Raising a lower bound with T1 and T2 operators, a few at a time: 4 electrons in 5 orbitals of AlN²⁺ at 1.73 Å

AlN²⁺, with its nuclei 1.73 Å apart along z. We keep 4 electrons in 5 delocalized ROHF/cc-pVDZ orbitals of the triplet, named by their main parts, and freeze the other 14. Filled in the mean field: 1 = σ(Al–N). Half filled: 2 = px(N), 3 = py(N). Empty: 4 = σ*(Al–N) + sp(Al), 5 = σ*(Al–N) − sp(Al).

Let a_p and b_p remove an up and a down electron from orbital p, and E_pq = a_p†a_q + b_p†b_q. Then H = Σ h_pq E_pq + ½ Σ (pq|rs) (E_pq E_rs − δ_qr E_ps) is defined by these rounded integrals, with h_pq = h_qp and (pq|rs) = (qp|rs) = (rs|pq). Any others are set to zero. That can drop small repulsion integrals, apart from their mean field, which we add to h. With that and the rounding, this H is only a model of the active space. Energies are in millihartree.
h11 = −2703, h22 = −2644, h33 = −2644, h44 = −1804, h55 = −1723, h14 = 372, h15 = 230, h45 = −334
(11|11) = 546, (11|22) = 507, (11|33) = 507, (11|44) = 339, (11|55) = 410, (22|22) = 679, (22|33) = 612, (22|44) = 310, (22|55) = 398, (33|33) = 679, (33|44) = 310, (33|55) = 398, (44|44) = 352, (44|55) = 303, (55|55) = 341
(12|12) = 39, (13|13) = 39, (14|14) = 81, (15|15) = 71, (23|23) = 33, (24|24) = 9, (25|25) = 20, (34|34) = 9, (35|35) = 20, (45|45) = 55
(11|14) = −101, (11|15) = −48, (11|45) = 86, (22|14) = −142, (22|15) = −96, (22|45) = 111, (33|14) = −142, (33|15) = −96, (33|45) = 111, (44|14) = 4, (44|15) = −21, (44|45) = −4, (55|14) = −53, (55|15) = −33, (55|45) = 48
(12|24) = −12, (12|25) = −11, (13|34) = −12, (13|35) = −11, (14|15) = 52, (14|45) = −56, (15|45) = −28, (24|25) = 7, (34|35) = 7

E₀ is the lowest energy of this finite-basis H for 4 electrons with total spin 1. ⟨H⟩ is linear in the moments γ_pq = ⟨E_pq⟩ and Γ(pq|rs) = ⟨E_pq E_rs⟩ − δ_qr γ_ps, the spin-free one- and two-electron reduced density matrices (RDMs). As H is real, we can take the state to be real, with γ_pq = γ_qp and Γ(pq|rs) = Γ(rs|pq) = Γ(qp|sr). Minimizing ⟨H⟩ over all values of the moments that meet a chosen set of necessary conditions is a semidefinite program, and gives a lower bound (the variational 2-RDM method, or bootstrap).

Our operators are the excitations E_pq, the triplet excitations M_pq = √6 b_p†a_q, the singlet pairs S_pq = b_q a_p + b_p a_q, the triplet pairs T_pq = √6 a_q a_p, the hole pairs S† and T†, and c_p = √2 a_p and c†. The square roots only clear fractions. Averaging a state over all directions of its spin leaves γ and Γ unchanged, so we always do so, for trial states too. Then γ and Γ determine the averages of our operators' products, through ⟨a_p†a_q⟩ = γ_pq/2, ⟨a_p†b_r†b_s a_q⟩ = [2Γ(pq|rs) + Γ(ps|rq)]/6 and ⟨a_p†a_r†a_s a_q⟩ = [Γ(pq|rs) − Γ(ps|rq)]/6, and the same with a and b exchanged.

The N-representability conditions that we impose are:
- Sum rules, two for the number of electrons and one for the total spin: Σ γ_pp = 4, Σ_r Γ(pq|rr) = 3γ_pq and Σ Γ(pq|qp) = −4.
- The square O†O has ⟨O†O⟩ ≥ 0 for every real combination O of the operators in a chosen basis, so that their moment matrix ⟨A†B⟩ is positive semidefinite. It has a block for each type of operator, and the constant 1 counts as type E. Complete blocks give the P (S, T), Q (S†, T†) and G (E, M) conditions.

For a cubic operator O, the three-body terms cancel in the anticommutator {O†, O} = O†O + OO†, which we take as its square. So ⟨{O†, O}⟩ ≥ 0 is one more condition on the same moments (Erdahl). Cubic operators in the basis get blocks of their own, with entries ⟨{A†, B}⟩. The blocks Ec and Ma hold the products E_pq c_r (spin 1/2) and M_pq a_r (spin 3/2), and if complete they give the T2 condition. Sc and Ta hold S_pq c_r (spin 1/2) and T_pq a_r (spin 3/2), and give T1. Not all are independent, as S_pq c_r + S_qr c_p + S_rp c_q = 0.

This H is small enough to diagonalize, so we do that first. To make a trial state, we take the main kets of the exact lowest state, and optimize and round their amplitudes. This trial state, which we don't normalize, gives an upper bound. In its kets, pq creates the singlet pair a_p†b_q† + a_q†b_p†, pp creates a_p†b_p†, and a lone p creates a_p†.
ψ = 500|11 2 3⟩ − 57|44 2 3⟩ − 32|45 2 3⟩ + 27|13 2 4⟩ − 27|24 1 3⟩ − 26|55 2 3⟩ + 15|14 2 3⟩ − 12|12 3 5⟩ + 12|35 1 2⟩ − 4|15 2 3⟩ + 2|25 3 4⟩
Its energy is U ≈ −7642.102, and its correlation energy, counted from its first ket, is 23. The orbitals hold 1.94, 1.00, 1.00, 0.05 and 0.01 electrons. By the gap we mean U minus the lower bound, and by a gain or loss a rise or fall of the lower bound. We also use E₀ to judge our progress and decide when to stop.

We start with every linear and quadratic operator in the basis. The bound is then −7644.323.

At each step we look for single operators or small groups that would rule out the current minimizer, and shortlist them, mainly by cheap estimates that use ψ. We try each candidate by solving again, and keep the one that raises the bound most per operator. Those that we show or work through are picked afterwards: the winner, and a sample that favours large gains and violations. Choices are made before rounding, and ties or very near ties are broken arbitrarily. Gains, losses and computed bounds follow from the rounded gaps, so a very small gain or loss shows as zero. Moments, matrix entries, weights and other diagnostics are each rounded from unrounded values, so they can disagree in the last digits, or show as zero when small. Numbers are computed in floating point unless they are called proved. Proved bounds are rounded outwards, and the windows between them come from the printed numbers, as do percentages. By the minimizer we mean the optimal moments, taken near their analytic centre if they aren't unique.

The dual solution is a certificate: it writes ⟨H⟩ as the bound plus nonnegative terms, such as weighted squares. A term's slack is its value in ψ, so the slacks add up to the gap and show where the bound, or ψ, falls short. In a tight certificate, an operator's square can therefore have a large weight only if the operator nearly annihilates ψ. A certificate's split into squares isn't unique, so squares that we quote in different places can come from different splits. If a square averages to −v at the minimizer, forcing it up to zero should raise the bound by about kv²/2, where k is its stiffness. A new operator often gains more than that, since it allows other squares too. One extra solve gives the stiffness of every square: 1/k = gᵀ(∇²Φ)⁻¹g, where g is the gradient of that average with respect to the independent moments, and Φ = −μ Σ log det is the interior-point solver's barrier, summed over the blocks and scalar inequalities, at the central path's point with μ = gap/200.

Step 1. The gap is 2.221. We try 24 candidates, and show 9.
Slack in each block or other part of the certificate, leaving out any that rounds to zero: E 1.03, M 0.79, S 0.15, S† 0.10, T 0.15.
Terms with most slack, taking at most one from each block: the square of M14 + 0.65 M15 − 0.16 M41 − 0.14 M11 + … with weight 76 has 0.6; the square of E13 − 0.46 E35 − 0.11 E43 − 0.08 E53 + … with weight 25 has 0.5.
(a) The minimizer has Γ(11|22) = 1.929 (1.940 in ψ) and Γ(12|21) = −0.979 (−0.969 in ψ; coefficient 39 in ⟨H⟩, counting every term with this moment). For A = S12c4, B = S12c5 and C = S11c2,
⟨{A†, A}⟩ = 4 − 2γ11 − 2γ22 − 2γ44 + 2Γ(11|22) + Γ(11|44) + 2Γ(12|21) + Γ(22|44) = −0.005
⟨{A†, B}⟩ = −2γ45 + Γ(11|45) + Γ(22|45) = −0.026, ⟨{B†, B}⟩ = 4 − 2γ11 − 2γ22 − 2γ55 + 2Γ(11|22) + Γ(11|55) + 2Γ(12|21) + Γ(22|55) = 0.02
⟨{A†, C}⟩ = 2γ14 − 2Γ(11|14) + 2Γ(12|24) = 0.21, ⟨{B†, C}⟩ = 2γ15 − 2Γ(11|15) + 2Γ(12|25) = 0.14, ⟨{C†, C}⟩ = 8 − 8γ11 − 4γ22 + 4Γ(11|11) + 4Γ(11|22) = 3.97
So O = A + 0.6B − 0.1C has ⟨{O†, O}⟩ = −0.048, against 0.015 in ψ.
Adding S11c2, S12c4 and S12c5 would give the enlarged matrix the lowest eigenvalue −0.037, whose eigenvector's square has stiffness 1200, which suggests a gain of 0.82. They gain 0.433, and separately they gain 0.000, 0.004 and 0.000.
(b) The minimizer has Γ(12|21) = −0.979 (−0.969 in ψ; coefficient 39 in ⟨H⟩) and Γ(11|22) = 1.929 (1.940 in ψ). For A = S12c4, B = S12c5 and C = S44c2,
⟨{A†, A}⟩ = 4 − 2γ11 − 2γ22 − 2γ44 + 2Γ(11|22) + Γ(11|44) + 2Γ(12|21) + Γ(22|44) = −0.005
⟨{A†, B}⟩ = −2γ45 + Γ(11|45) + Γ(22|45) = −0.026, ⟨{B†, B}⟩ = 4 − 2γ11 − 2γ22 − 2γ55 + 2Γ(11|22) + Γ(11|55) + 2Γ(12|21) + Γ(22|55) = 0.02
⟨{A†, C}⟩ = 2γ14 − 2Γ(12|24) − 2Γ(14|22) − 2Γ(14|44) = −0.20, ⟨{B†, C}⟩ = −2Γ(14|54) = 0.00, ⟨{C†, C}⟩ = 8 − 4γ22 − 8γ44 + 4Γ(22|44) + 4Γ(44|44) = 3.93
So O = A + 0.5B + 0.05C has ⟨{O†, O}⟩ = −0.036, against 0.015 in ψ.
Adding S12c4, S12c5 and S44c2 would give eigenvalue −0.029 and stiffness 860, so we expect 0.36. They gain 0.293, and separately they gain 0.004, 0.000 and 0.000.
Gains from other candidates: E21c1, E21c4 and E21c5 → 0.408; E31c1, E31c4 and E31c5 → 0.408; E31c4 → 0.001; S11c3, S13c4 and S13c5 → 0.433; S12c4 → 0.004; S12c4 and S12c5 → 0.126; S13c4 → 0.004.
We keep S11c2, S12c4 and S12c5.

Step 2. The gap is 1.788. We try 24 candidates, and show 7.
(a) The minimizer has Γ(12|24) = 0.120 (0.093 in ψ; coefficient −24 in ⟨H⟩) and Γ(24|52) = −0.018 (−0.009 in ψ; coefficient 14 in ⟨H⟩). For A = S24c1, B = S25c1, C = S11c2 and D = S44c2,
⟨{A†, A}⟩ = 4 − 2γ11 − 2γ22 − 2γ44 + Γ(11|22) + Γ(11|44) + 2Γ(22|44) + 2Γ(24|42) = 0.050
⟨{A†, B}⟩ = −2γ45 + Γ(11|45) + 2Γ(22|45) + 2Γ(24|52) = −0.032, ⟨{B†, B}⟩ = 4 − 2γ11 − 2γ22 − 2γ55 + Γ(11|22) + Γ(11|55) + 2Γ(22|55) + 2Γ(25|52) = 0.039
⟨{A†, C}⟩ = 2γ14 − 2Γ(11|14) − 2Γ(12|24) − 2Γ(14|22) = −0.36, ⟨{B†, C}⟩ = 2γ15 − 2Γ(11|15) − 2Γ(12|25) − 2Γ(15|22) = −0.11, ⟨{C†, C}⟩ = 8 − 8γ11 − 4γ22 + 4Γ(11|11) + 4Γ(11|22) = 3.97
⟨{A†, D}⟩ = 2γ14 + 2Γ(12|24) − 2Γ(14|44) = 0.36, ⟨{B†, D}⟩ = −2Γ(14|54) = 0.00, ⟨{C†, D}⟩ = 4Γ(14|14) = −0.94, ⟨{D†, D}⟩ = 8 − 4γ22 − 8γ44 + 4Γ(22|44) + 4Γ(44|44) = 3.92
So O = A + 0.6B + 0.1C − 0.1D has ⟨{O†, O}⟩ = −0.034, against 0.017 in ψ.
Adding S24c1, S25c1 and S44c2 would give eigenvalue −0.037 and stiffness 150, so we expect 0.10. They gain 0.108, and separately they gain 0.009, 0.027 and 0.060.
(b) The minimizer has Γ(11|33) = 1.927 (1.940 in ψ) and Γ(13|31) = −0.979 (−0.969 in ψ; coefficient 39 in ⟨H⟩). For A = S13c4, B = S13c5 and C = S11c3,
⟨{A†, A}⟩ = 4 − 2γ11 − 2γ33 − 2γ44 + 2Γ(11|33) + Γ(11|44) + 2Γ(13|31) + Γ(33|44) = −0.007
⟨{A†, B}⟩ = −2γ45 + Γ(11|45) + Γ(33|45) = −0.026, ⟨{B†, B}⟩ = 4 − 2γ11 − 2γ33 − 2γ55 + 2Γ(11|33) + Γ(11|55) + 2Γ(13|31) + Γ(33|55) = 0.02
⟨{A†, C}⟩ = 2γ14 − 2Γ(11|14) + 2Γ(13|34) = 0.20, ⟨{B†, C}⟩ = 2γ15 − 2Γ(11|15) + 2Γ(13|35) = 0.14, ⟨{C†, C}⟩ = 8 − 8γ11 − 4γ33 + 4Γ(11|11) + 4Γ(11|33) = 3.96
So O = A + 0.6B − 0.1C has ⟨{O†, O}⟩ = −0.048, against 0.015 in ψ.
Adding S11c3, S13c4 and S13c5 would give eigenvalue −0.037 and stiffness 1600, so we expect 1.1. They gain 0.526, and separately they gain 0.000, 0.018 and 0.000.
Gains from other candidates: E31c1, E31c4 and E31c5 → 0.414; S13c4, S13c5 and S44c3 → 0.372; S14c2 → 0.009; S15c2 → 0.027; S45c2 → 0.059.
We keep S11c3, S13c4 and S13c5.

Step 3. The gap is 1.262. We try 28 candidates, and show 9.
(a) The minimizer has Γ(34|53) = −0.018 (−0.009 in ψ; coefficient 14 in ⟨H⟩) and γ44 = 0.052 (0.045 in ψ). For A = S34c1, B = S35c1 and C = S44c3,
⟨{A†, A}⟩ = 4 − 2γ11 − 2γ33 − 2γ44 + Γ(11|33) + Γ(11|44) + 2Γ(33|44) + 2Γ(34|43) = 0.0514
⟨{A†, B}⟩ = −2γ45 + Γ(11|45) + 2Γ(33|45) + 2Γ(34|53) = −0.0322, ⟨{B†, B}⟩ = 4 − 2γ11 − 2γ33 − 2γ55 + Γ(11|33) + Γ(11|55) + 2Γ(33|55) + 2Γ(35|53) = 0.038
⟨{A†, C}⟩ = 2γ14 + 2Γ(13|34) − 2Γ(14|44) = 0.352, ⟨{B†, C}⟩ = −2Γ(14|54) = −0.004, ⟨{C†, C}⟩ = 8 − 4γ33 − 8γ44 + 4Γ(33|44) + 4Γ(44|44) = 3.91
So O = A + 0.7B − 0.1C has ⟨{O†, O}⟩ = −0.0058, against 0.035 in ψ.
Adding S34c1, S35c1 and S44c3 would give eigenvalue −0.033 and stiffness 210, so we expect 0.11. They gain 0.120, and separately they gain 0.001, 0.025 and 0.068.
(b) The minimizer has γ44 = 0.052 (0.045 in ψ) and Γ(12|24) = 0.118 (0.093 in ψ; coefficient −24 in ⟨H⟩). For A = S12c4, B = S12c5, C = S11c2 and D = S44c2,
⟨{A†, A}⟩ = 4 − 2γ11 − 2γ22 − 2γ44 + 2Γ(11|22) + Γ(11|44) + 2Γ(12|21) + Γ(22|44) = 0.0325
⟨{A†, B}⟩ = −2γ45 + Γ(11|45) + Γ(22|45) = −0.0226, ⟨{B†, B}⟩ = 4 − 2γ11 − 2γ22 − 2γ55 + 2Γ(11|22) + Γ(11|55) + 2Γ(12|21) + Γ(22|55) = 0.053
⟨{A†, C}⟩ = 2γ14 − 2Γ(11|14) + 2Γ(12|24) = 0.228, ⟨{B†, C}⟩ = 2γ15 − 2Γ(11|15) + 2Γ(12|25) = 0.137, ⟨{C†, C}⟩ = 8 − 8γ11 − 4γ22 + 4Γ(11|11) + 4Γ(11|22) = 3.95
⟨{A†, D}⟩ = 2γ14 − 2Γ(12|24) − 2Γ(14|22) − 2Γ(14|44) = −0.222, ⟨{B†, D}⟩ = −2Γ(14|54) = 0.00, ⟨{C†, D}⟩ = 4Γ(14|14) = −0.90, ⟨{D†, D}⟩ = 8 − 4γ22 − 8γ44 + 4Γ(22|44) + 4Γ(44|44) = 3.91
So O = A + 0.6B − 0.07C + 0.04D has ⟨{O†, O}⟩ = −0.0061, against 0.0065 in ψ.
Adding S44c2 would give eigenvalue −0.0047 and stiffness 10000, so we expect 0.11. It gains 0.068.
Gains from other candidates: S14c2 → 0.001; S15c2 → 0.025; S24c1, S25c1 and S45c2 → 0.168; S34c1, S35c1 and S45c3 → 0.168; S44c3 → 0.068; S45c2 → 0.066; S45c3 → 0.066.
We keep S44c2, which takes three electrons from px(N) and σ*(Al–N) + sp(Al).

Step 4. The gap is 1.194. We try 24 candidates, and show 10.
Slack by part: E 0.02, M 0.52, S 0.31, S† 0.10, T 0.05, Sc 0.19.
Terms with most slack: the square of M15 + 0.99 M14 − 0.16 M41 + 0.15 M11 + … with weight 62 has 0.45; the square of S35 + 0.17 S34 − 0.08 S13 with weight 18 has 0.15; the square of S13c4 + 0.63 S13c5 − 0.08 S11c3 with weight 12 has 0.12.
add | lowest eigenvector of the enlarged matrix | eigenvalue −v | eigenvector's square in ψ | k | kv²/2 | gain
S15c3 | 0.8 S13c4 + 0.6 S13c5 + 0.2 S15c3 − 0.06 S11c3 | −0.0017 | 0.0090 | 22000 | 0.032 | 0.025
S24c1 | 0.8 S24c1 − 0.4 S12c5 − 0.4 S12c4 + 0.09 S11c2 + … | −0.021 | 0.011 | 190 | 0.042 | 0.022
S24c1, S25c1 | 0.8 S24c1 + 0.5 S25c1 − 0.3 S12c4 − 0.2 S12c5 + … | −0.037 | 0.0083 | 200 | 0.14 | 0.052
S24c1, S25c1, S45c2 | 0.7 S24c1 + 0.5 S25c1 − 0.4 S12c4 − 0.3 S12c5 + … | −0.046 | 0.0024 | 240 | 0.25 | 0.183
S34c5 | 0.8 S13c4 + 0.6 S13c5 − 0.06 S11c3 − 0.04 S34c5 | −0.0023 | 0.0071 | 10000 | 0.026 | 0.026
S35c1 | 0.9 S13c4 + 0.4 S13c5 − 0.3 S35c1 − 0.07 S11c3 | −0.0021 | 0.012 | 12000 | 0.026 | 0.025
S35c1, S45c3 | 0.8 S13c4 − 0.4 S35c1 + 0.4 S13c5 + 0.07 S45c3 + … | −0.011 | 0.010 | 4800 | 0.29 | 0.156
S44c3 | 0.9 S13c4 + 0.5 S13c5 − 0.06 S11c3 + 0.04 S44c3 | −0.0048 | 0.0048 | 10000 | 0.12 | 0.071
S45c2 | 0.8 S12c4 + 0.5 S12c5 − 0.05 S11c2 + 0.05 S45c2 + … | −0.0042 | 0.0016 | 24000 | 0.21 | 0.066
S45c3 | 0.8 S13c4 + 0.6 S13c5 − 0.06 S11c3 + 0.05 S45c3 | −0.0042 | 0.0045 | 25000 | 0.22 | 0.065
We keep S35c1 and S45c3.

Step 5. The gap is 1.038. We try 27 candidates.
As a check, we then solve for each operator not yet in block Sc, with these gains: S11c4 → 0.000; S11c5 → 0.000; S12c3 → 0.000; S13c2 → 0.000; S14c2 → 0.033; S14c3 → 0.013; S14c5 → 0.000; S15c2 → 0.026; S15c3 → 0.000; S15c4 → 0.000; S22c1 → 0.007; S22c3 → 0.000; S22c4 → 0.000; S22c5 → 0.000; S23c1 → 0.000; S23c4 → 0.000; S23c5 → 0.000; S24c1 → 0.033; S24c3 → 0.000; S24c5 → 0.016; S25c1 → 0.026; S25c3 → 0.000; S25c4 → 0.026; S33c1 → 0.000; S33c2 → 0.000; S33c4 → 0.001; S33c5 → 0.000; S34c1 → 0.013; S34c2 → 0.000; S34c5 → 0.001; S35c2 → 0.000; S35c4 → 0.001; S44c1 → 0.000; S44c3 → 0.060; S44c5 → 0.000; S45c1 → 0.000; S45c2 → 0.067; S55c1 → 0.000; S55c2 → 0.009; S55c3 → 0.019; S55c4 → 0.000.
The best of these is also the best of our candidates. We keep S45c2, which takes three electrons from px(N), σ*(Al–N) + sp(Al) and σ*(Al–N) − sp(Al).

Step 6. The gap is 0.971. We try 27 candidates, and show 9.
add | eigenvector | −v | in ψ | k | kv²/2 | gain
E42c2 | E42c2 | −0.0012 | 0 | 1400 | 0.001 | 0.001
S14c2 | 0.8 S12c4 + 0.5 S14c2 + 0.4 S12c5 − 0.06 S11c2 + … | −0.0077 | 0.0037 | 1400 | 0.042 | 0.039
S14c3 | 0.6 S13c4 − 0.6 S35c1 + 0.6 S14c3 + 0.1 S13c5 + … | −0.0090 | 0.0078 | 640 | 0.026 | 0.013
S15c2 | 0.7 S12c4 + 0.6 S12c5 + 0.3 S15c2 + 0.06 S45c2 + … | −0.0043 | 0.0042 | 20000 | 0.18 | 0.096
S22c1 | S22c1 | −0.0069 | 0 | 94 | 0.002 | 0.004
S24c1 | 0.8 S24c1 − 0.5 S12c5 − 0.4 S12c4 + 0.08 S11c2 + … | −0.017 | 0.0079 | 280 | 0.040 | 0.039
S24c1, S25c1 | 0.7 S24c1 + 0.6 S25c1 − 0.3 S12c4 − 0.2 S12c5 + … | −0.041 | 0.0023 | 320 | 0.27 | 0.131
S25c1 | 0.8 S12c4 − 0.5 S25c1 + 0.4 S12c5 + 0.07 S45c2 + … | −0.0064 | 0.0078 | 7000 | 0.14 | 0.096
S34c1 | 0.7 S34c1 + 0.7 S35c1 − 0.2 S13c4 − 0.2 S13c5 + … | −0.015 | 0.013 | 210 | 0.024 | 0.013
We keep S15c2, which takes three electrons from σ(Al–N), px(N) and σ*(Al–N) − sp(Al). Since S15c2 takes an electron from the nearly empty σ*(Al–N) − sp(Al), and its adjoint puts an electron into the nearly full σ(Al–N), both nearly annihilate ψ, and its square averages to only 0.046 there. The new certificate has S15c2 in the square of S12c4 + 0.95 S12c5 + 0.5 S15c2 + 0.08 S45c2 + …, with weight 12, and its cross terms with S15c2 supply 12 of the coefficient 14 of Γ(24|52) in ⟨H⟩.

Step 7. The gap is 0.875. We try 24 candidates, and show 6.
The off-diagonal moments that lower the minimizer's energy most, relative to ψ, are Γ(14|33) = 0.0554 (0.0523 in ψ; coefficient −284 in ⟨H⟩), Γ(15|15) = −0.110 (−0.100 in ψ; coefficient 71 in ⟨H⟩) and Γ(14|14) = −0.228 (−0.219 in ψ; coefficient 81 in ⟨H⟩).
add | eigenvector | −v | in ψ | k | kv²/2 | gain
E21c1, E24c1, E25c1 | 0.8 E24c1 + 0.6 E25c1 − 0.2 E21c1 | −0.014 | 0.014 | 160 | 0.016 | 0.001
S14c2 | 0.6 S14c2 + 0.6 S12c4 + 0.4 S12c5 + 0.4 S15c2 + … | −0.015 | 0.0006 | 650 | 0.073 | 0.035
S14c3 | 0.6 S35c1 − 0.6 S14c3 − 0.5 S13c4 − 0.07 S13c5 + … | −0.0069 | 0.0083 | 540 | 0.013 | 0.006
S14c3, S44c3 | 0.6 S13c4 + 0.6 S14c3 − 0.5 S35c1 + 0.1 S13c5 + … | −0.012 | 0.0029 | 520 | 0.037 | 0.092
S22c1 | S22c1 | −0.0040 | 0 | 26 | <0.001 | 0.000
S44c3 | 0.8 S13c4 + 0.4 S13c5 − 0.4 S35c1 + 0.03 S44c3 + … | −0.0039 | 0.0057 | 15000 | 0.11 | 0.059
We keep S44c3, which takes three electrons from py(N) and σ*(Al–N) + sp(Al). The new certificate has S44c3 in the square of S13c4 − 0.48 S35c1 + 0.44 S13c5 + 0.03 S44c3 + …, with weight 12.

Step 8. The gap is 0.816. We try 22 candidates, and show 5.
Terms with most slack: the square of M15 + 0.94 M14 + 0.16 M11 − 0.16 M41 + … with weight 66 has 0.40; the square of S13c4 − 0.48 S35c1 + 0.44 S13c5 + 0.08 S45c3 + … with weight 12 has 0.11; the square of S14† + 0.54 S15† + 0.18 S11† + 0.05 S44† + … with weight 111 has 0.09.
Gains from some candidates: E31c1, E34c1 and E35c1 → 0.000; S14c2 → 0.033; S14c3 → 0.033; S24c1 → 0.033; S34c1 → 0.033.
A larger group can help where its members can't. So when progress is slow, we may also add many of a block's operators at once, and repeatedly drop those that the certificate needs least. Of the groups along the way that are small enough for one step (never over 14) and keep over 15% of the gain that the pruning starts with, we take the one that gains most per operator. Blocks that are hardly violated or lack fewer than four operators are left out. A dash means that the operators added gain too little to be worth pruning, or that pruning left no such group. In block Ec the pruning starts from only 64 of the missing operators.
block | lowest eigenvalue if complete | missing operators | gain from all | group left by pruning | its gain | per operator
Ec | −0.027 | 125 | 0.714 | E21c1, E24c1, E24c4, E24c5, E25c1, E25c4, E31c1, E34c1, E34c4, E34c5, E35c1, E35c4 | 0.485 | 0.040
Ma | −0.0028 | 50 | 0.052 | – | – | –
Sc | −0.038 | 38 | 0.660 | S24c1, S34c1 | 0.535 | 0.268
We keep S24c1 and S34c1.

Step 9. The gap is 0.281. We try 14 candidates, and show 7.
Slack by part: E 0.019, M 0.086, S 0.033, S† 0.012, T 0.007, Sc 0.124.
Terms with most slack: the square of M15 − 0.32 M55 + 0.14 M54 − 0.1 M45 + … with weight 105 has 0.09; the square of S13c4 − 0.75 S34c1 + 0.7 S13c5 − 0.49 S35c1 + … with weight 16 has 0.06.
add | eigenvector | −v | in ψ | k | kv²/2 | gain
S22c4 | S22c4 | −0.00021 | 0 | 24 | <0.001 | 0.000
S23c4 | S23c4 | −0.00011 | 0.000031 | 31000 | <0.001 | 0.002
S33c4 | S33c4 | −0.00021 | 0 | 24 | <0.001 | 0.000
S34c5 | 0.7 S13c4 − 0.5 S34c1 − 0.4 S35c1 + 0.03 S34c5 + … | −0.0010 | 0.0016 | 43000 | 0.022 | 0.025
S35c4 | 0.7 S13c4 − 0.5 S34c1 − 0.4 S35c1 − 0.03 S35c4 + … | −0.0010 | 0.0016 | 43000 | 0.022 | 0.025
S55c2 | 0.7 S12c5 + 0.6 S12c4 − 0.3 S24c1 + 0.016 S55c2 + … | −0.00094 | 0.00060 | 190000 | 0.084 | 0.043
S55c3 | 0.6 S13c4 + 0.5 S13c5 − 0.5 S34c1 + 0.019 S55c3 + … | −0.0013 | 0.0010 | 100000 | 0.085 | 0.043
We keep S55c2, which takes three electrons from px(N) and σ*(Al–N) − sp(Al). The new certificate has S55c2 in the square of S12c5 + 0.8 S12c4 − 0.61 S24c1 + 0.021 S55c2 + …, with weight 24.

In tables, O combines the new operators, and perhaps some already in the basis, so that its square has a negative average at the minimizer.

Steps 10 to 13, showing only what we keep:
step | gap | add | O | ⟨{O†, O}⟩ | in ψ | gain
10 | 0.238 | S55c3 | S13c4 + 0.7 S13c5 − 0.05 S11c3 + 0.05 S45c3 + 0.03 S44c3 + 0.02 S55c3 | −0.00092 | 0.00077 | 0.042
11 | 0.196 | S24c5 | (no short one found with round coefficients and a sizeable violation) | – | – | 0.011
12 | 0.185 | S34c5 | (no short one found with round coefficients and a sizeable violation) | – | – | 0.010
13 | 0.175 | S11c5, S14c5, S44c5, S55c1, S55c4 | S11c5 − 0.3 S14c5 + 0.11 S44c5 + 0.1 S55c1 − 0.06 S55c4 | −0.00075 | 0.00023 | 0.014

Step 14. The gap is 0.161. We try 6 candidates, and show 4.
Slack by part: E 0.021, M 0.065, S 0.022, S† 0.002, Sc 0.051.
Terms with most slack: the square of M15 − 0.47 M55 + 0.19 M54 − 0.16 M45 + … with weight 109 has 0.065; the square of S13c4 − 0.71 S34c1 + 0.63 S13c5 − 0.51 S35c1 + … with weight 17 has 0.025.
Gains from some candidates: S22c5 → 0.001; S22c5, S33c1 and S33c5 → 0.004; S22c5 and S33c5 → 0.004; S33c5 → 0.001.
We again add many operators at once and prune them. In block Ec the pruning starts from only 64 of the missing operators.
block | lowest eigenvalue if complete | missing operators | gain from all | group left by pruning | its gain | per operator
Ec | −0.00064 | 125 | 0.086 | E11c3, E13c1, E13c4, E14c3, E15c3, E41c3, E43c1, E43c4, E44c3, E51c3, E53c5, E55c3 | 0.028 | 0.0023
Ma | −0.00013 | 50 | 0.001 | – | – | –
Sc | −0.00032 | 27 | 0.005 | S22c5, S33c5 | 0.004 | 0.0020
We keep E11c3, E13c1, E13c4, E14c3, E15c3, E41c3, E43c1, E43c4, E44c3, E51c3, E53c5 and E55c3.

At step 13 we also tried adding many operators at once and pruning them, but got no better small group. With 35 operators added, the bound is −7642.235 and the gap is 0.133. We stop here, because little is left to gain in this way.

To judge what completing one block would gain, we can add up kv²/2 over the negative eigenvectors that it would have at the last minimizer:
block | lowest eigenvalue | Σ kv²/2 | gain
Ec | −0.00057 | 0.036 | 0.058
Ma | −0.000052 | <0.001 | 0.000
Sc | −0.0011 | 0.001 | 0.007
Ta | 0.014 | 0 | 0.000
Completing every cubic block would leave a gap of 0.062.

To see which of the first 13 choices still matter, we take each out of the final basis in turn:
operators | gain when added | loss if removed now
S11c2, S12c4, S12c5 | 0.433 | 1.282
S11c3, S13c4, S13c5 | 0.526 | 0.079
S44c2 | 0.068 | 0.363
S35c1, S45c3 | 0.156 | 0.077
S45c2 | 0.067 | 0.272
S15c2 | 0.096 | 0.319
S44c3 | 0.059 | 0.069
S24c1, S34c1 | 0.535 | 0.487
S55c2 | 0.043 | 0.031
S55c3 | 0.042 | 0.016
S24c5 | 0.011 | 0.012
S34c5 | 0.010 | 0.003
S11c5, S14c5, S44c5, S55c1, S55c4 | 0.014 | 0.015

The sum-of-squares certificate for the conditions that we chose, rounded to rational numbers and verified in exact arithmetic, proves E₀ ≥ −7642.236. These are some of its main squares:
weight | operator | slack
113 | E15 + 0.76 E55 + 0.75 E44 − 1.41 + … | 0.005
101 | M15 − 0.44 M55 + 0.18 M54 − 0.18 M45 + … | 0.056
28 | E53c5 + 0.88 E43c4 − 0.68 E13c1 + 0.5 E55c3 + … | 0.012
22 | S12c5 + 0.88 S12c4 − 0.63 S24c1 + 0.45 S15c2 + … | 0.024
20 | S11c5 − 0.41 S14c5 + 0.14 S55c1 + 0.1 S44c5 + … | 0.002
16 | S13c4 + 0.63 S13c5 − 0.27 S34c1 − 0.18 S35c1 + … | 0.012
The operator M55 − 0.6 M54 takes an electron from the combination of orbitals φ5 − 0.6φ4 (where φ_p is orbital p), which holds only 0.002 electrons. So its square averages to only 0.0050 in ψ, against 0.029 for M55 alone.
To see why S11c5 and S44c5 go together, note that (S11c5)†|44 2 3⟩ = (S44c5)†|11 2 3⟩. These kets have amplitudes −57 and 500 in ψ, so they cancel in the adjoint of S11c5 + 0.11 S44c5. Its square averages to 0.030 in ψ, against 0.13 for S11c5 alone.
Since S13c4 takes an electron from the nearly empty σ*(Al–N) + sp(Al), and its adjoint puts an electron into the nearly full σ(Al–N), both nearly annihilate ψ, and its square averages to only 0.030 there.

With the trial state, we have proved −7642.236 ≤ E₀ ≤ −7642.102, a window of 0.134, or 0.58% of ψ's correlation energy. Our earlier diagonalization gave E₀ ≈ −7642.125, so the lower bound is off by 0.111 and the upper by 0.023.